The least kinetic energy at given moments

A state of a particle in three dimensions has ⟨r²⟩ = 69/11, ⟨r⁴⟩ = 585/11, ⟨r⁶⟩ = 6195/11, ⟨r⁸⟩ = 78435/11 and ⟨r¹⁰⟩ = 104895. Bound the least possible value T of ‖∇ψ‖² for such a state, with ‖ψ‖ = 1.

Bounds are rounded outwards (lower ones down, upper ones up). Gaps and percentages come from the rounded numbers as printed.

Every real W(r) gives T ≥ ⟨div W − W²⟩, where div W = W′ + 2W/r. For W = ΣaᵢWᵢ that is a·b − a·Ma, with bᵢ = ⟨div Wᵢ⟩ and Mᵢⱼ = ⟨WᵢWⱼ⟩, and it is largest at Ma = b/2.

Take W₁ = r:
  b₁ = 3
  M₁₁ = ⟨r²⟩ = 69/11
The best field is W = 11r/46, so T ≥ ((11/46)·3)/2 = 33/92 > 0.3586.

Add W₂ = r³:
  b₂ = ⟨5r²⟩ = 345/11
  M₁₂ = ⟨r⁴⟩ = 585/11
  M₂₂ = ⟨r⁶⟩ = 6195/11
The best field is W = 25r³/947 + 29r/1894, so T ≥ ((29/1894)·3 + (25/947)·(345/11))/2 = 18207/41668 > 0.4369.

Add W₃ = r⁵:
  b₃ = ⟨7r⁴⟩ = 4095/11
  M₁₃ = ⟨r⁶⟩ = 6195/11
  M₂₃ = ⟨r⁸⟩ = 78435/11
  M₃₃ = ⟨r¹⁰⟩ = 104895
The best field is W = −133r⁵/60947 + 4399r³/60947 − 21561r/121894, so T ≥ (−(21561/121894)·3 + (4399/60947)·(345/11) − (133/60947)·(4095/11))/2 > 0.4603.

The given moments are those of ψ = (1 + r²)φ with φ = e^(−r²/4), as follows from ⟨rⁿ⁺²⟩/⟨rⁿ⟩ = n + 3 under φ². In those averages
  norm = ⟨r⁴ + 2r² + 1⟩ = 15 + 6 + 1 = 22
  kinetic = ⟨r⁶/4 − 3r⁴/2 + 9r²/4⟩ = 105/4 − 45/2 + 27/4 = 21/2
so T ≤ (21/2)/22 = 21/44 < 0.4773.

So 0.4603 ≤ T ≤ 0.4773, a gap of 3.6% of the upper bound. The successive lower bounds 0.3586, 0.4369 and 0.4603 reach 75%, 91.5% and 96.4% of it.